Raising a lower bound for paired electrons, a few operators at a time: 8 electrons in 6 orbitals of methyl hydroperoxide with its O2–O3 bond stretched to 2.40 Å

Methyl hydroperoxide (CH₄O₂, SMILES COO, with its heavy atoms numbered from the left), with its O2–O3 bond stretched from 1.43 to 2.40 Å. Bond lengths in Å: O3–H7 0.97. We keep 8 electrons in 6 localized RHF/def2-SVP orbitals, and freeze the other 18. Filled in the mean field: 1 = σ(O3–H7), 2 = sp(O3), 3 = p(O3), 4 = σ(O2–O3). Empty: 5 = σ*(O2–O3), 6 = σ*(O3–H7).

We keep only the states in which every orbital is empty or holds a pair (seniority zero), so that each orbital is a pseudospin. Let b_p remove the pair from orbital p, and n_p = b_p†b_p. Operators on different orbitals commute, b_p b_p = 0 and b_p b_p† = 1 − n_p. Then H = Σ ε_p n_p + Σ_(p<q) [V_pq n_p n_q + K_pq (b_p†b_q + b_q†b_p)], where ε is the energy of a pair, V the repulsion of two pairs and K the exchange integral. It is defined by these rounded values, in millihartree, and any others are zero.
ε1 = −9301, ε2 = −9434, ε3 = −8875, ε4 = −6621, ε5 = −6117, ε6 = −6354
V12 = 2232, V13 = 2536, V14 = 1699, V15 = 1621, V16 = 2478, V23 = 2704, V24 = 1807, V25 = 1743, V26 = 1947, V34 = 1828, V35 = 1758, V36 = 2168, V45 = 1508, V46 = 1491, V56 = 1421
K12 = 19, K13 = 63, K14 = 31, K15 = 27, K16 = 175, K23 = 117, K24 = 57, K25 = 56, K26 = 38, K34 = 20, K35 = 19, K36 = 26, K45 = 246, K46 = 13, K56 = 13

E₀ is the lowest energy of this H for 4 pairs. Leaving out states can only raise the energy, so a lower bound for this H is not one for the whole active space. ⟨H⟩ is linear in the moments, the expectation values of normal-ordered products. As H is real, we can take the state to be real, so that a product and its adjoint have the same moment. Minimizing ⟨H⟩ over all values of the moments that meet a chosen set of necessary conditions is a semidefinite program, and gives a lower bound (the moment or sum-of-squares hierarchy, or bootstrap).

The conditions that we impose are:
- Products of occupations have the moments of some probability distribution over determinants with 4 pairs. Any other moment has the box bounds ±0.5.
- The square O†O has ⟨O†O⟩ ≥ 0 for every real combination O of the operators in a chosen basis, so that their moment matrix ⟨A†B⟩ is positive semidefinite. The basis can hold products of b, b† and n on up to two orbitals. The matrix has a block for each change in the number of pairs: b (with nb), b† (with nb†), b†b (with 1, n and nn), bb and b†b†. A moment enters the program when it first appears in H or in a condition, so a larger basis can bring new unknowns. So we test a candidate on the known part of its matrix, leaving out the operators whose products with it are new moments.

This H is small enough to diagonalize, so we do that first. To make a trial state, we take the main kets of the exact lowest state, and optimize and round their amplitudes. This trial state, which we don't normalize, gives an upper bound. Its kets list the orbitals that hold a pair.
ψ = 50|1 2 3 4⟩ − 28|1 2 3 5⟩ − 4|2 3 4 6⟩ + 2|2 3 5 6⟩
Its energy is U ≈ −21579.506, and its correlation energy, counted from its first ket, is 155. The orbitals hold 1.99, 2.00, 2.00, 1.52, 0.48 and 0.01 electrons. By the gap we mean U minus the lower bound, and by a gain or loss a rise or fall of the lower bound. We also use E₀ to judge our progress and decide when to stop.

We start with these operators in the basis:
Block b: b1, b2, b3, b4, b5, b6
The bound is then −21809.0.

At each step we look for single operators or small groups that would rule out the current minimizer, and shortlist them, mainly by cheap estimates that use ψ. We try each candidate by solving again, and keep the one that raises the bound most per operator. Those that we show or work through are picked afterwards: the winner, and a sample that favours large gains and violations. Choices are made before rounding, and ties or very near ties are broken arbitrarily. Gains, losses and computed bounds follow from the rounded gaps, so a very small gain or loss shows as zero. Moments, matrix entries, weights and other diagnostics are each rounded from unrounded values, so they can disagree in the last digits, or show as zero when small. Numbers are computed in floating point unless they are called proved. Proved bounds are rounded outwards, and the windows between them come from the printed numbers, as do percentages. By the minimizer we mean the optimal moments, taken near their analytic centre if they aren't unique.

The dual solution is a certificate: it writes ⟨H⟩ as the bound plus nonnegative terms, such as weighted squares. A term's slack is its value in ψ, so the slacks add up to the gap and show where the bound, or ψ, falls short. In a tight certificate, an operator's square can therefore have a large weight only if the operator nearly annihilates ψ. A certificate's split into squares isn't unique, so squares that we quote in different places can come from different splits.

Step 1. The gap is 229.5. We try 22 candidates.
Terms with most slack, taking at most one from each block: 210(0.5 + ⟨b2†b3⟩) has 105; 99(0.5 + ⟨b1†b3⟩) has 50; the square of b6 + 0.76 b5 + 0.71 b4 + 0.45 b1 + … with weight 111 has 48.
The off-diagonal moments that lower the minimizer's energy most, relative to ψ, are ⟨b2†b3⟩ = −0.5 (0.00 in ψ; coefficient 234 in ⟨H⟩, counting every term with this moment), ⟨b1†b3⟩ = −0.5 (0.00 in ψ; coefficient 126 in ⟨H⟩), ⟨b2†b4⟩ = −0.5 (0.00 in ψ; coefficient 114 in ⟨H⟩) and ⟨b1†b4⟩ = −0.5 (0.00 in ψ; coefficient 62 in ⟨H⟩).
As a check, we then solve for each operator not yet in block b, with these gains: n1b2 → 0.1; n1b3 → 47.6; n1b4 → 6.1; n1b5 → 5.3; n1b6 → 6.1; n2b1 → 0.1; n2b3 → 95.7; n2b4 → 16.1; n2b5 → 7.5; n2b6 → 0.0; n3b1 → 31.0; n3b2 → 45.2; n3b4 → 0.1; n3b5 → 0.0; n3b6 → 0.0; n4b1 → 1.0; n4b2 → 3.2; n4b3 → 0.0; n4b5 → 0.0; n4b6 → 0.0; n5b1 → 0.0; n5b2 → 0.0; n5b3 → 0.0; n5b4 → 0.0; n5b6 → 0.0; n6b1 → 0.0; n6b2 → 0.0; n6b3 → 0.0; n6b4 → 0.0; n6b5 → 0.0.
The best of these is also the best of our candidates. We keep n2b3. To see why n2b3 and b3 go together, note that n2b3|1 2 3 4⟩ = b3|1 2 3 4⟩. So this ket of ψ is annihilated by n2b3 − b3. Its square averages to 0 in ψ, against 1.0 for n2b3 alone. The new certificate has n2b3 in the square of b3 − 0.99 n2b3 + 0.1 b2 + …, with weight 1044.

Step 2. The gap is 133.8. We try 26 candidates.
Terms with most slack: the square of b3 − 0.82 n2b3 + 0.73 b6 + 0.57 b5 + … with weight 196 has 51; 65(0.5 + ⟨b1†b3⟩) has 33.
Off the diagonal, the energy is lowered most by ⟨b1†b3⟩ = −0.5 (0.00 in ψ; coefficient 126 in ⟨H⟩), ⟨b2†b4⟩ = −0.5 (0.00 in ψ; coefficient 114 in ⟨H⟩) and ⟨b1†b4⟩ = −0.5 (0.00 in ψ; coefficient 62 in ⟨H⟩).
As a check, we then solve for each operator not yet in block b, with these gains: n1b2 → 0.6; n1b3 → 47.5; n1b4 → 5.3; n1b5 → 4.6; n1b6 → 6.0; n2b1 → 0.5; n2b4 → 16.2; n2b5 → 1.6; n2b6 → 0.5; n3b1 → 31.9; n3b2 → 10.5; n3b4 → 7.2; n3b5 → 2.3; n3b6 → 0.0; n4b1 → 1.0; n4b2 → 4.1; n4b3 → 0.0; n4b5 → 0.3; n4b6 → 0.0; n5b1 → 0.0; n5b2 → 0.0; n5b3 → 0.0; n5b4 → 0.0; n5b6 → 0.0; n6b1 → 0.0; n6b2 → 0.0; n6b3 → 0.0; n6b4 → 0.0; n6b5 → 0.0.
The best of these is also the best of our candidates. We keep n1b3. Note that n1b3|1 2 3 4⟩ = b3|1 2 3 4⟩. So this ket of ψ is annihilated by n1b3 − b3. Its square averages to 0.006 in ψ, against 1.0 for n1b3 alone. The new certificate has n1b3 in the square of n1b3 − 0.88 b3 − 0.12 n2b3 − 0.07 b1, with weight 747.

If a square averages to −v at the minimizer, forcing it up to zero should raise the bound by about kv²/2, where k is its stiffness. A new operator often gains more than that, since it allows other squares too. One extra solve gives the stiffness of every square: 1/k = gᵀ(∇²Φ)⁻¹g, where g is the gradient of that average with respect to the independent moments, and Φ = −μ Σ log det is the interior-point solver's barrier, summed over the blocks and scalar inequalities, at the central path's point with μ = gap/200. These estimates can be a poor guide, so we leave them out at steps where box bounds account for much of the gap.

Step 3. The gap is 86.3. We try 27 candidates, and show 8.
Off the diagonal, the energy is lowered most by ⟨b2†b4⟩ = −0.5 (0.00 in ψ; coefficient 114 in ⟨H⟩), ⟨b1†b4⟩ = −0.5 (0.00 in ψ; coefficient 62 in ⟨H⟩) and ⟨b2†b3⟩ = −0.10 (0.00 in ψ; coefficient 234 in ⟨H⟩).
The minimizer has ⟨b1†b2⟩ = −0.23 (0.00 in ψ; coefficient 38 in ⟨H⟩), ⟨n1⟩ = 1.00, ⟨n2⟩ = 0.990 and ⟨n1n2⟩ = 0.985. For O = b2 − n1b2 + 0.2 b1,
⟨O†O⟩ = ⟨n2⟩ + ⟨n1n2⟩ + 0.04⟨n1⟩ − 2⟨n1n2⟩ + 0.4⟨b1†b2⟩ = 0.990 + 0.985 + 0.040 − 1.970 − 0.092 = −0.047, against 0.046 in ψ.
Adding n1b2 would bring in the new moments ⟨n1b2†b4⟩, ⟨n1b2†b5⟩ and ⟨n1b2†b6⟩, and give the enlarged matrix the lowest eigenvalue −0.026, whose eigenvector's square has stiffness 1900, which suggests a gain of 0.6. It gains 2.3.
Other candidates:
add | lowest eigenvector of the enlarged matrix | eigenvalue −v | eigenvector's square in ψ | k | kv²/2 | gain
1, b2†b4 | 0.9 b2†b4 + 0.4 | −0.20 | 0.15 | 3700 | 74 | 11.3
n2b1 | 0.6 n2b1 − 0.6 b1 − 0.3 n1b3 + 0.2 n2b3 + … | −0.026 | 0.028 | 1900 | 0.6 | 2.3
n2b4 | 0.7 b4 − 0.6 n2b4 + 0.3 b2 + 0.05 n2b3 + … | −0.12 | 0.11 | 8900 | 64 | 13.3
n3b4 | 0.7 b4 − 0.6 n3b4 + 0.3 n2b3 − 0.2 b3 + … | −0.077 | 0.062 | 910 | 2.7 | 8.4
b1†, b2†, b4† | 0.6 b4† + 0.6 b1† + 0.6 b2† | −0.77 | 0.091 | 390 | 116 | 37.8
b4†, n4b2† | 0.8 n4b2† + 0.7 b4† | −0.43 | 0.10 | 1600 | 148 | 14.7
n2b4†, n4b2† | 0.8 n4b2† + 0.7 n2b4† | −0.43 | 0.10 | 1600 | 148 | 14.7
We keep n2b4. Note that n2b4|1 2 3 4⟩ = b4|1 2 3 4⟩. So this ket of ψ is annihilated by n2b4 − b4. Its square averages to 0 in ψ, against 0.76 for n2b4 alone. The new certificate has n2b4 in the square of b4 − 0.9 n2b4 + 0.16 b2 − 0.11 b3 + …, with weight 144.

Step 4. The gap is 73.0. We try 28 candidates, and show 7.
Terms with most slack: the square of b3 − 0.71 n2b3 + 0.5 b6 + 0.5 b4 + … with weight 538 has 35; 25(0.5 + ⟨n2b1†b4⟩) has 12.
(a) The minimizer has ⟨n1b2†b3⟩ = −0.12 (0.00 in ψ; coefficient 0 in ⟨H⟩), ⟨n2⟩ = 0.99, ⟨n1n3⟩ = 0.99, ⟨n2n3⟩ = 0.976 and ⟨n1n2n3⟩ = 0.97. For O = b2 + n1b3 − 0.9 n2b3 − 0.9 n3b2,
⟨O†O⟩ = ⟨n2⟩ + ⟨n1n3⟩ + 1.62⟨n2n3⟩ + 2⟨n1b2†b3⟩ − 1.8⟨n2n3⟩ − 1.8⟨n1n2n3⟩ = 0.99 + 0.99 + 1.58 − 0.24 − 1.76 − 1.75 = −0.19, against 0.025 in ψ.
Adding n3b2 would bring in 4 new moments. It gains 15.5.
(b) The minimizer has ⟨n2b1†b4⟩ = −0.5 (0.00 in ψ; coefficient 0 in ⟨H⟩), ⟨n1⟩ = 1.00, ⟨n1n4⟩ = 0.81, ⟨n2n4⟩ = 0.80 and ⟨n1n2n4⟩ = 0.79. For O = n2b4 − 0.9 n1b4 + 0.5 b1,
⟨O†O⟩ = ⟨n2n4⟩ + 0.81⟨n1n4⟩ + 0.25⟨n1⟩ − 1.8⟨n1n2n4⟩ + ⟨n2b1†b4⟩ = 0.80 + 0.66 + 0.25 − 1.42 − 0.50 = −0.21, against 0.26 in ψ.
Adding n1b4 would bring in the new moments ⟨n1b2†b4⟩, ⟨n1b4†b5⟩ and ⟨n1b4†b6⟩. It gains 10.6.
Gains from other candidates: b1†b2 and b4†b2 → 12.3; n1b5 → 7.6; n4b1 → 4.5; b2† and n2b1† → 7.9; n1b2† and n2b1† → 7.9.
We keep n3b2. Note that n3b2|1 2 3 4⟩ = b2|1 2 3 4⟩. So this ket of ψ is annihilated by n3b2 − b2. Its square averages to 0 in ψ, against 1.0 for n3b2 alone. The new certificate has n3b2 in the square of n2b3 − 0.76 b3 − 0.3 b2 + 0.3 n3b2 + …, with weight 372.

In tables, O combines the new operators, and perhaps some already in the basis, so that its square has a negative average at the minimizer.

Step 5. The gap is 57.5. We try 27 candidates, and show 8.
Off the diagonal, the energy is lowered most by ⟨b1†b4⟩ = −0.49 (0.00 in ψ; coefficient 62 in ⟨H⟩), ⟨b1†b2⟩ = −0.5 (0.00 in ψ; coefficient 38 in ⟨H⟩) and ⟨b3†b4⟩ = −0.47 (0.00 in ψ; coefficient 40 in ⟨H⟩).
The minimizer has ⟨b1†b2⟩ = −0.5 (0.00 in ψ; coefficient 38 in ⟨H⟩), ⟨n1⟩ = 1.00, ⟨n2⟩ = 1.00 and ⟨n1n2⟩ = 1.00. For O = n1b2† + n2b1†,
⟨O†O⟩ = [⟨n1⟩ − ⟨n1n2⟩] + [⟨n2⟩ − ⟨n1n2⟩] + 2⟨b1†b2⟩ = 0.00 + 0.00 − 1.00 = −1.00, against 0.01 in ψ.
Adding n1b2† and n2b1† would constrain ⟨b1†b2⟩, whose box-bound term has slack 8. They gain 9.2.
Other candidates:
add | O | ⟨O†O⟩ | in ψ | gain
b1†b2, b4†b2 | b1†b2 + 0.8 b4†b2 | −0.66 | 0.16 | 13.0
n1b4 | n2b4 − 0.9 n1b4 + 0.4 b1 | −0.23 | 0.17 | 11.9
n3b5 | b5 − 0.9 n3b5 − 0.2 n1b3 | −0.050 | 0.042 | 4.2
b1†, b2† | b1† + b2† | −1.0 | 0.01 | 9.2
b1†, n1b2† | b1† + n1b2† | −1.0 | 0.01 | 9.2
b2†, b4†, n2b1† | n2b1† + 0.8 b2† + 0.6 b4† | −1.3 | 0.09 | 22.5
n4b1†, n2b4† | n4b1† + 0.8 n2b4† | −0.66 | 0.16 | 13.0
We keep n1b4. Note that n1b4|1 2 3 4⟩ = n2b4|1 2 3 4⟩. So this ket of ψ is annihilated by n1b4 − n2b4. Its square averages to 0.0048 in ψ, against 0.76 for n1b4 alone. The new certificate has n1b4 in the square of n1b4 − 0.77 n2b4 − 0.34 n2b3 + 0.3 b3 + …, with weight 168.

Step 6. The gap is 45.6. We try 26 candidates, and show 7.
Terms with most slack: the square of b6 + 0.96 b3 − 0.9 n1b3 + 0.76 b4 + … with weight 292 has 22; 18(0.5 + ⟨n1b3†b4⟩) has 9; 16(0.5 + ⟨b1†b2⟩) has 8.
The minimizer has ⟨b1†b2⟩ = −0.5 (0.00 in ψ; coefficient 38 in ⟨H⟩), ⟨n1⟩ = 0.99, ⟨n2⟩ = 1.00 and ⟨n1n2⟩ = 0.99. For O = n1b2† + n2b1†,
⟨O†O⟩ = [⟨n1⟩ − ⟨n1n2⟩] + [⟨n2⟩ − ⟨n1n2⟩] + 2⟨b1†b2⟩ = 0.00 + 0.01 − 1.00 = −0.99, against 0.01 in ψ.
Adding n1b2† and n2b1† gains 9.2.
Other candidates:
add | O | ⟨O†O⟩ | in ψ | gain
b3†b1, b4†b1 | b3†b1 + 0.8 b4†b1 | −0.65 | 0.15 | 8.2
n1b2 | b2 − 0.9 n1b2 + 0.5 b1 | −0.24 | 0.26 | 9.0
n3b4 | b4 − 0.9 n3b4 + 0.5 n1b3 | −0.24 | 0.26 | 8.1
n3b5 | b5 − 0.9 n3b5 − 0.2 n1b3 | −0.052 | 0.042 | 3.9
b1†, n1b2† | b1† + n1b2† | −1.0 | 0.01 | 9.2
n1b4†, n4b3† | n4b3† + 0.8 n1b4† | −0.65 | 0.15 | 8.2
We keep n1b2.

Step 7. The gap is 36.6. We try 25 candidates, and show 8.
Off the diagonal, the energy is lowered most by ⟨b3†b4⟩ = −0.49 (0.00 in ψ; coefficient 40 in ⟨H⟩), ⟨b1†b6⟩ = −0.13 (−0.08 in ψ; coefficient 350 in ⟨H⟩), ⟨b2†b5⟩ = −0.11 (0.00 in ψ; coefficient 112 in ⟨H⟩) and ⟨b1†b3⟩ = −0.09 (0.00 in ψ; coefficient 126 in ⟨H⟩).
The minimizer has ⟨n1b3†b4⟩ = −0.50 (0.00 in ψ; coefficient 0 in ⟨H⟩), ⟨n1⟩ = 0.99, ⟨n1n3⟩ = 0.98 and ⟨n1n4⟩ = 0.76. For O = b3†b1 + 0.8 b4†b1,
⟨O†O⟩ = [⟨n1⟩ − ⟨n1n3⟩] + 0.64[⟨n1⟩ − ⟨n1n4⟩] + 1.6⟨n1b3†b4⟩ = 0.01 + 0.15 − 0.80 = −0.64, against 0.15 in ψ.
Adding b3†b1 and b4†b1 would give eigenvalue −0.39 and stiffness 440, so we expect 33. They gain 8.2.
Other candidates:
add | eigenvector | −v | in ψ | k | kv²/2 | gain
b3†b4, n1n2, n1n4 | 0.8 b3†b4 + 0.5 n1n2 − 0.4 n1n4 | −0.32 | 0.078 | 670 | 34 | 8.2
n3b1 | 0.5 n1b3 − 0.5 b1 + 0.5 n3b1 − 0.3 b3 + … | −0.049 | 0.0049 | 4600 | 5.5 | 6.1
n3b4 | 0.8 n3b4 − 0.3 n1b4 − 0.3 b4 − 0.3 n2b4 + … | −0.20 | 0.25 | 520 | 10 | 8.2
n3b5 | 0.7 b5 − 0.7 n3b5 − 0.08 n1b3 − 0.05 b3 + … | −0.029 | 0.035 | 6400 | 2.7 | 3.7
n4b1 | 0.8 n1b4 − 0.4 b4 − 0.4 n2b4 + 0.3 n4b1 + … | −0.014 | 0.020 | 9800 | 1.0 | 1.1
n1b4†, n2b3† | 0.8 n2b3† + 0.6 n1b4† | −0.39 | 0.093 | 440 | 33 | 8.2
n1b4†, n2b3†, n4b3† | 0.7 n1b4† + 0.5 n4b3† + 0.5 n2b3† | −0.59 | 0.10 | 220 | 38 | 8.2
We keep n3b4.

Step 8. The gap is 28.38. We try 25 candidates, and show 10.
The minimizer has ⟨n1n6⟩ = 0.0144 (0.000 in ψ), ⟨b1†b6⟩ = −0.136 (−0.08 in ψ; coefficient 350 in ⟨H⟩), ⟨n1⟩ = 0.99 and ⟨n6⟩ = 0.020. For O = b6 − 0.6 n1b6 + 0.1 b1,
⟨O†O⟩ = ⟨n6⟩ + 0.36⟨n1n6⟩ + 0.01⟨n1⟩ − 1.2⟨n1n6⟩ + 0.2⟨b1†b6⟩ = 0.0200 + 0.0052 + 0.0099 − 0.0173 − 0.0272 = −0.0094, against 0.0005 in ψ.
Adding n1b6 would bring in 5 new moments, and give eigenvalue −0.0080 and stiffness 68000, so we expect 2.2. It gains 2.17.
Other candidates:
add | eigenvector | −v | in ψ | k | kv²/2 | gain
b2†b1, b4†b1, b5†b1 | 0.7 b2†b1 + 0.6 b4†b1 + 0.4 b5†b1 | −0.081 | 0.0030 | 2400 | 7.9 | 7.52
b2†b3, b4†b3, b5†b3 | 0.7 b2†b3 + 0.6 b4†b3 + 0.4 b5†b3 | −0.081 | 0.0033 | 2600 | 8.5 | 7.31
n2b1 | 0.5 b2 + 0.5 b1 − 0.5 n2b1 − 0.4 n1b2 + … | −0.013 | 0.0011 | 2900 | 0.25 | 0.22
n3b1 | 0.5 b1 − 0.5 n3b1 − 0.5 n1b3 + 0.3 b4 + … | −0.043 | 0.0039 | 3200 | 3.0 | 4.54
n4b3 | 0.8 n3b4 + 0.3 n4b3 − 0.3 n2b4 − 0.3 b4 + … | −0.017 | 0.023 | 1900 | 0.27 | 0.66
b1†, b3†, b6† | 0.8 b1† + 0.6 b3† + 0.1 b6† | −0.073 | 0.0020 | 2500 | 6.7 | 11.96
b1†, b6†, n1b3† | 0.8 b1† + 0.6 n1b3† + 0.1 b6† | −0.075 | 0.0025 | 2400 | 6.8 | 11.96
n1b3†, n3b1† | 0.7 n3b1† + 0.7 n1b3† | −0.062 | 0.0032 | 2300 | 4.4 | 4.54
b1†b3†, b1†b6† | 0.7 b1†b3† − 0.7 b1†b6† | −0.010 | 0 | 86000 | 4.3 | 4.87
We keep n3b1.

Step 9. The gap is 23.84. We try 26 candidates, and show 12.
Terms with most slack: the square of b4 + 0.93 b6 + 0.71 b5 − 0.28 n2b4 + … with weight 490 has 16.
(a) The minimizer has ⟨n1n6⟩ = 0.019 (0.000 in ψ), ⟨b1†b6⟩ = −0.137 (−0.08 in ψ; coefficient 350 in ⟨H⟩), ⟨n1⟩ = 1.00 and ⟨n6⟩ = 0.020. For O = b6 − 0.6 n1b6 + 0.1 b1,
⟨O†O⟩ = ⟨n6⟩ + 0.36⟨n1n6⟩ + 0.01⟨n1⟩ − 1.2⟨n1n6⟩ + 0.2⟨b1†b6⟩ = 0.0200 + 0.0068 + 0.0100 − 0.0228 − 0.0274 = −0.0134, against 0.0005 in ψ.
Adding n1b6 would bring in 5 new moments, and give eigenvalue −0.011 and stiffness 85000, so we expect 5.1. It gains 6.00.
(b) The minimizer has ⟨b1†b6⟩ = −0.1371 (−0.08 in ψ; coefficient 350 in ⟨H⟩), ⟨n1⟩ = 0.9991, ⟨n6⟩ = 0.0200, ⟨n1n3⟩ = 0.9800, ⟨n1n6⟩ = 0.0191, ⟨n1n3n6⟩ = 0 and ⟨n3b1†b6⟩ = −0.1346. For O = b6 + 0.94 b1 − 0.9 n6b1 − 0.8 n3b1,
⟨O†O⟩ = ⟨n6⟩ + 0.8836⟨n1⟩ + 0.81⟨n1n6⟩ + 0.64⟨n1n3⟩ + 1.88⟨b1†b6⟩ − 1.6⟨n3b1†b6⟩ − 1.692⟨n1n6⟩ − 1.504⟨n1n3⟩ + 1.44⟨n1n3n6⟩ = 1.5455 (diagonal) − 1.5486 (cross terms) = −0.0031, against 0.0038 in ψ.
Adding n6b1 would bring in 8 new moments, and give eigenvalue −0.0014 and stiffness 150000, so we expect 0.15. It gains 0.42.
Gains from other candidates: b2†b3, b4†b3 and b5†b3 → 7.05; b3†b2, b4†b2 and b5†b2 → 2.51; n2b1 → 0.25; n2b5 → 1.08; n2b6 → 0.37; n3b6 → 5.10; n4b3 → 1.21; b1† and n3b6† → 5.86; n3b1† and n3b6† → 5.86; b1b3 and b3b6 → 4.83.
We keep n1b6.

Step 10. The gap is 17.84. We try 24 candidates, and show 10.
(a) The minimizer has ⟨n1b2†b5⟩ = −0.11 (0.00 in ψ; coefficient 0 in ⟨H⟩), ⟨n1b2†b4⟩ = −0.04 (0.00 in ψ; coefficient 0 in ⟨H⟩), ⟨n1⟩ = 0.991, ⟨n1n2⟩ = 0.99, ⟨n1n4⟩ = 0.76, ⟨n1n5⟩ = 0.25 and ⟨n1b4†b5⟩ = −0.42. For O = b2†b1 + 0.9 b4†b1 + 0.6 b5†b1,
⟨O†O⟩ = [⟨n1⟩ − ⟨n1n2⟩] + 0.81[⟨n1⟩ − ⟨n1n4⟩] + 0.36[⟨n1⟩ − ⟨n1n5⟩] + 1.8⟨n1b2†b4⟩ + 1.2⟨n1b2†b5⟩ + 1.08⟨n1b4†b5⟩ = 0.00 + 0.19 + 0.27 − 0.07 − 0.13 − 0.45 = −0.19, against 0.007 in ψ.
Adding b2†b1, b4†b1 and b5†b1 would give eigenvalue −0.090 and stiffness 2000, so we expect 8.1. They gain 8.05.
(b) The minimizer has ⟨b3†b4⟩ = −0.139 (0.00 in ψ; coefficient 40 in ⟨H⟩), ⟨n3⟩ = 0.98, ⟨n4⟩ = 0.768 and ⟨n3n4⟩ = 0.748. For O = b4 − n3b4 + 0.5 b3 − 0.5 n4b3,
⟨O†O⟩ = ⟨n4⟩ + 1.25⟨n3n4⟩ + 0.25⟨n3⟩ − 2.5⟨n3n4⟩ + ⟨b3†b4⟩ = 0.768 + 0.935 + 0.245 − 1.870 − 0.139 = −0.061, against 0.060 in ψ.
Adding n4b3 would bring in 6 new moments, and give eigenvalue −0.038 and stiffness 1100, so we expect 0.79. It gains 1.11.
Gains from other candidates: b1†b3, b2†b3 and b4†b3 → 2.98; b2†b3, b4†b3 and b5†b3 → 7.29; n2b1 → 0.77; n2b5 → 0.96; n2b6 → 0.76; n4b6 → 0.59; b5†, n1b3† and n2b4† → 2.25; b1†b2†, b1†b4† and b1†b6† → 3.28.
We keep b2†b1, b4†b1 and b5†b1. The new certificate has b5†b1 in the square of b4†b1 + 0.9 b2†b1 + 0.59 b5†b1, with weight 95.

Step 11. The gap is 9.79. We try 31 candidates, and show 11.
Slack in each block or other part of the certificate, leaving out any that rounds to zero: determinants 0.3, b†b 0.4, b 9.1.
Terms with most slack: the square of b4 + 0.71 b5 + 0.55 b6 − 0.38 n1b4 + … with weight 363 has 5.9.
(a) The minimizer has ⟨b1†b2⟩ = −0.072 (0.00 in ψ; coefficient 38 in ⟨H⟩), ⟨n1⟩ = 0.9915 and ⟨n1n2⟩ = 0.9909. For O = b2†b1 + 0.1,
⟨O†O⟩ = [⟨n1⟩ − ⟨n1n2⟩] + 0.01 + 0.2⟨b1†b2⟩ = 0.0006 + 0.0100 − 0.0144 = −0.0038, against 0.010 in ψ.
Adding the constant would give eigenvalue −0.010 and stiffness 57000, so we expect 2.9. It gains 2.15.
(b) The minimizer has ⟨n2⟩ = 1.00. For O = b1 − n2b1 + 0.9 b2 − 0.9 n1b2,
⟨O†O⟩ = ⟨n1⟩ + 1.81⟨n1n2⟩ + 0.81⟨n2⟩ − 3.62⟨n1n2⟩ + 1.8⟨b1†b2⟩ = 0.992 + 1.794 + 0.810 − 3.587 − 0.130 = −0.121, against 0.005 in ψ.
Adding n2b1 would bring in the new moments ⟨n2b1†b5⟩ and ⟨n2b1†b6⟩, and give eigenvalue −0.047 and stiffness 1700, so we expect 1.9. It gains 1.04.
(c) For O = n1b2† + 0.9 n2b1†,
⟨O†O⟩ = [⟨n1⟩ − ⟨n1n2⟩] + 0.81[⟨n2⟩ − ⟨n1n2⟩] + 1.8⟨b1†b2⟩ = 0.001 + 0.007 − 0.130 = −0.122, against 0.005 in ψ.
Adding n1b2† and n2b1† would give eigenvalue −0.068 and stiffness 960, so we expect 2.2. They gain 1.04.
Gains from other candidates: the constant and n1 → 4.43; the constant and n1n2 → 4.42; the constant and n1n3 → 4.38; b3†b1 → 1.85; n3 and n1n2 → 4.37; n2n3 → 0.88; n4b6 → 0.70; b1†b2†, b1†b4† and b1†b6† → 3.09.
We keep the constant and n1. The new certificate has n1 in the square of b4†b1 + 0.64 b2†b1 + 0.61 b5†b1 − 0.38 n1 + …, with weight 57.

Step 12. The gap is 5.36. We try 27 candidates, and show 9.
Terms with most slack: the square of n1b6 + 0.64 b5 + 0.63 b4 − 0.21 n3b4 + … with weight 380 has 3.2.
(a) The minimizer has ⟨b3†b4⟩ = −0.081 (0.00 in ψ; coefficient 40 in ⟨H⟩), ⟨n3⟩ = 0.993, ⟨n3n4⟩ = 0.76, ⟨n3n5⟩ = 0.24, ⟨b3†b5⟩ = 0.00 and ⟨n3b4†b5⟩ = −0.43. For O = b3† + 0.9 n3b4† + 0.5 n3b5†,
⟨O†O⟩ = [1 − ⟨n3⟩] + 0.81[⟨n3⟩ − ⟨n3n4⟩] + 0.25[⟨n3⟩ − ⟨n3n5⟩] + 1.8⟨b3†b4⟩ + ⟨b3†b5⟩ + 0.9⟨n3b4†b5⟩ = 0.007 + 0.189 + 0.188 − 0.146 + 0.000 − 0.387 = −0.149, against less than 0.001 in ψ.
Adding b3†, n3b4† and n3b5† would give eigenvalue −0.072 and stiffness 1200, so we expect 3.1. They gain 1.75.
(b) The minimizer has ⟨n1b3†b4⟩ = −0.081 (0.00 in ψ; coefficient 0 in ⟨H⟩), ⟨n1⟩ = 0.992, ⟨n1n3⟩ = 0.99, ⟨n1n4⟩ = 0.76, ⟨n1n5⟩ = 0.24, ⟨n1b3†b5⟩ = 0.00 and ⟨n1b4†b5⟩ = −0.42. For O = b3†b1 + 0.9 b4†b1 + 0.5 b5†b1,
⟨O†O⟩ = [⟨n1⟩ − ⟨n1n3⟩] + 0.81[⟨n1⟩ − ⟨n1n4⟩] + 0.25[⟨n1⟩ − ⟨n1n5⟩] + 1.8⟨n1b3†b4⟩ + ⟨n1b3†b5⟩ + 0.9⟨n1b4†b5⟩ = 0.002 + 0.188 + 0.188 − 0.146 + 0.000 − 0.378 = −0.146, against less than 0.001 in ψ.
Adding b3†b1 would give eigenvalue −0.070 and stiffness 1200, so we expect 2.9. It gains 2.12.
(c) The minimizer has ⟨n3n4⟩ = 0.757 (0.762 in ψ), ⟨n3n5⟩ = 0.2371 (0.2385 in ψ) and ⟨n3b4†b5⟩ = −0.4266. For O = n3b5 + 0.56 n3b4,
⟨O†O⟩ = ⟨n3n5⟩ + 0.3136⟨n3n4⟩ + 1.12⟨n3b4†b5⟩ = 0.2371 + 0.2374 − 0.4778 = −0.0033, against 0.00002 in ψ.
Adding n3b5 would bring in 5 new moments, and give eigenvalue −0.0062 and stiffness 21000, so we expect 0.40. It gains 0.34.
Gains from other candidates: n1b5 → 0.40; n3b6 → 0.20; n4b3 → 0.70; n4b5 → 0.28; b3†, b4† and b5† → 1.76; b4†, n2b3† and n2b5† → 1.76.
We keep b3†b1. The new certificate has b3†b1 in the square of b3†b1 − 0.54 n1 + 0.3 b2†b1 + 0.54 + …, with weight 112, and its cross terms with b3†b1 supply 121 of the coefficient 126 of ⟨b1†b3⟩ in ⟨H⟩.

Step 13. The gap is 3.24. We try 30 candidates, and show 7.
Slack by part: determinants 0.06, b†b 0.79, b 2.39.
Terms with most slack: the square of n1b6 + 0.17 b5 + 0.09 b4 + 0.05 b6 + … with weight 1020 has 1.9; the square of b2†b1 + 0.4 b3†b1 − 0.26 n1 + 0.26 + … with weight 381 has 0.6.
Off the diagonal, the energy is lowered most by ⟨b1†b6⟩ = −0.085 (−0.077 in ψ; coefficient 350 in ⟨H⟩), ⟨b2†b6⟩ = −0.031 (0.000 in ψ; coefficient 76 in ⟨H⟩), ⟨b2†b5⟩ = −0.018 (0.000 in ψ; coefficient 112 in ⟨H⟩) and ⟨b1†b5⟩ = −0.030 (0.000 in ψ; coefficient 54 in ⟨H⟩).
add | eigenvector | −v | in ψ | k | kv²/2 | gain
b2†b6 | b2†b6 + … | −0.0010 | 0.0010 | 510000 | 0.26 | 0.21
b3†b4 | 0.6 b3†b1 + 0.5 b3†b4 − 0.4 n1 + 0.4 + … | −0.00027 | 0.0016 | 80000 | <0.01 | 0.00
b6†b1 | 0.5 n1 − 0.5 b2†b1 − 0.07 b6†b1 − 0.5 + … | −0.0044 | 0.0020 | 190000 | 1.8 | 1.36
n1b5 | 0.8 b5 − 0.5 n1b5 + 0.3 b4 − 0.2 n1b4 + … | −0.0016 | 0.00042 | 230000 | 0.29 | 0.21
n4b2 | 0.7 n2b4 − 0.7 b4 + 0.2 n1b2 − 0.023 n4b2 + … | −0.000090 | 0.00027 | 3700000 | 0.01 | 0.03
b6†, n6b2† | n6b2† + 0.03 b6† | −0.0010 | 0.0010 | 500000 | 0.25 | 0.21
b1†b2†, b1†b4†, b1†b5† | 0.8 b1†b4† + 0.5 b1†b2† + 0.4 b1†b5† | −0.0028 | 0.00001 | 110000 | 0.43 | 0.24
We keep b6†b1.

Step 14. The gap is 1.883. We try 31 candidates, and show 9.
Slack by part: determinants 0.02, b†b 0.81, b 1.05.
Terms with most slack: the square of n1b6 + 0.32 b5 + 0.18 b4 + 0.04 b2 + … with weight 917 has 0.83; the square of b2†b1 − 0.5 n1 + 0.15 b3†b1 + 0.5 + … with weight 704 has 0.79.
add | eigenvector | −v | in ψ | k | kv²/2 | gain
b2†b3 | 0.7 b2†b1 + 0.5 b2†b3 − 0.5 b3†b1 − 0.04 n1 + … | −0.00025 | 0.000008 | 66000 | 0.002 | 0.000
b2†b3, b4†b3, b5†b3 | 0.6 b4†b3 + 0.6 b2†b3 + 0.4 b5†b3 + 0.2 + … | −0.0019 | 0.00035 | 130000 | 0.23 | 0.153
b3†b6 | 0.6 n1 − 0.4 b3†b6 − 0.05 b6†b1 − 0.6 + … | −0.000089 | 0.000067 | 960000 | 0.004 | 0.007
n1b5 | 0.8 b5 − 0.5 n1b5 + 0.3 b4 − 0.2 n1b4 + … | −0.0010 | 0.00006 | 300000 | 0.15 | 0.268
n4b5 | 0.8 b5 − 0.6 n4b5 + 0.2 b4 + 0.2 n2b4 + … | −0.00032 | 0.000012 | 850000 | 0.044 | 0.094
b2†, b4†, b5† | 0.7 b4† + 0.6 b2† + 0.4 b5† | −0.0018 | 0.00019 | 190000 | 0.31 | 0.256
b1†b2†, b1†b3† | 0.7 b1†b2† + 0.7 b1†b3† | −0.0012 | 0 | 610000 | 0.44 | 0.236
b1†b2†, b1†b3†, b1†b4† | 0.6 b1†b4† + 0.6 b1†b3† + 0.5 b1†b2† | −0.0034 | 0.00047 | 48000 | 0.28 | 0.348
b1†b2†, b1†b3†, b1†b6† | 0.7 b1†b2† + 0.7 b1†b3† + 0.3 b1†b6† | −0.0014 | 0 | 440000 | 0.43 | 0.267
We keep n1b5.

With 17 operators added, the bound is −21581.121 and the gap is 1.615. We stop here, because little is left to gain in this way.

Gains from completing one block: b†b → 0.368; b → 0.202; b† → 0.368; bb → 0.027; b†b† → 0.351.
Putting every allowed operator into the basis would leave a gap of 1.247.

To see which of the first 13 choices still matter, we take each out of the final basis in turn:
operators | gain when added | loss if removed now
n2b3 | 95.7 | 0.224
n1b3 | 47.5 | 1.332
n2b4 | 13.3 | 0.231
n3b2 | 15.5 | 0.197
n1b4 | 11.9 | 0.307
n1b2 | 9.0 | 7.41
n3b4 | 8.2 | 0.077
n3b1 | 4.54 | 0.000
n1b6 | 6.00 | 0.001
b2†b1, b4†b1, b5†b1 | 8.05 | 14.73
1, n1 | 4.43 | 5.47
b3†b1 | 2.12 | 2.37
b6†b1 | 1.36 | 1.41

For a proof in whole numbers, we take the conditions that we chose, and leave out operators or split blocks wherever that loses little. We then search for whole numbers near their sum-of-squares certificate for 20⟨H⟩, by lattice reduction and simulated annealing, having found nothing good enough for 10⟨H⟩. Each Gram matrix Z below is given by its lower triangle. It is positive semidefinite, since in Gaussian elimination no pivot is negative, and a zero pivot has only zeros beside it, and so Σ Z_AB ⟨A†B⟩ ≥ 0.

b2†b1: 27708
1: 313 24365
n1: −313 −24365 24365
b4†b1: 1147 586 −586 8324
b3†b1: 653 1215 −1215 400 7760
b5†b1: 1113 497 −497 4732 375 2701
b6†b1: 510 2057 −2057 83 233 71 184
Pivots: 27708, 24361, 0, 8263, 7670, 0.006, 0.04

b6: 17234
n1b5: −71 9009
b5: 260 −8707 8731
b4: 260 −4936 4920 5326
n1b4: −83 5090 −4886 −2895 2903
b2: 760 −1095 1120 1140 −716 2463
b3: 520 −374 380 400 −291 2340 2453
n2b4: 0 0 0 −1855 98 −379 −154 1942
n2b3: 0 0 0 −51 67 −1977 −2133 205 1931
n3b2: 0 0 0 −65 66 −1935 −1969 −91 1697 1733
n3b4: 0 0 0 −562 0 −23 53 −186 −220 88 738
n1b2: −510 1089 −1107 −1078 647 −524 −373 482 290 207 −66 312
b1: 1443 −27 43 34 −19 67 45 0 0 0 0 −46 121
n1b3: −233 376 −377 −333 224 −351 −312 −67 201 276 171 71 −21 109
Pivots: 17234, 9009, 314, 2550, 18, 1851, 124, 585, 10, 4.1, 0.11, 0.09, 0.05, 0.02

Subtract the averages of all these from 20⟨H⟩. For example, these coefficients of 20⟨H⟩ split as follows:
⟨b1†b2⟩: 760 = 626 (b†b) + 134 (b)
⟨b1†b3⟩: 2520 = 2430 (b†b) + 90 (b)
⟨b1†b4⟩: 1240 = 1172 (b†b) + 68 (b)
⟨b1†b5⟩: 1080 = 994 (b†b) + 86 (b)
⟨b1†b6⟩: 7000 = 4114 (b†b) + 2886 (b)
⟨b4†b5⟩: 9840 = 9840 (b)
The part of the remainder that has only occupations is −24365 − 208453⟨n1⟩ − 191143⟨n2⟩ − 179953⟨n3⟩ − 137746⟨n4⟩ − 131071⟨n5⟩ − 144314⟨n6⟩ + 73084⟨n1n2⟩ + 58995⟨n1n3⟩ + 45191⟨n1n4⟩ + 43526⟨n1n5⟩ + 49744⟨n1n6⟩ + 58552⟨n2n3⟩ + 37908⟨n2n4⟩ + 34860⟨n2n5⟩ + 38940⟨n2n6⟩ + 36946⟨n3n4⟩ + 35160⟨n3n5⟩ + 43360⟨n3n6⟩ + 30160⟨n4n5⟩ + 29820⟨n4n6⟩ + 28420⟨n5n6⟩ − 816⟨n1n2n3⟩ − 196⟨n1n2n4⟩ + 372⟨n2n3n4⟩.
Its lowest values on determinants are −431624 on n1n2n3n4, −431624 on n1n2n3n5, −431623 on n2n3n4n6, −431610 on n1n3n4n5, −431554 on n2n3n5n6 and −431530 on n1n2n4n6.
Every other moment cancels.
So E₀ ≥ −431624/20. The computed bound was −21581.121, so this shorter proof gives up 0.079.

With the trial state, we have proved −21581.200 ≤ E₀ ≤ −21579.506, a window of 1.694, or 1.1% of ψ's correlation energy. Our earlier diagonalization gave E₀ ≈ −21580.753, so the lower bound is off by 0.447 and the upper by 1.247.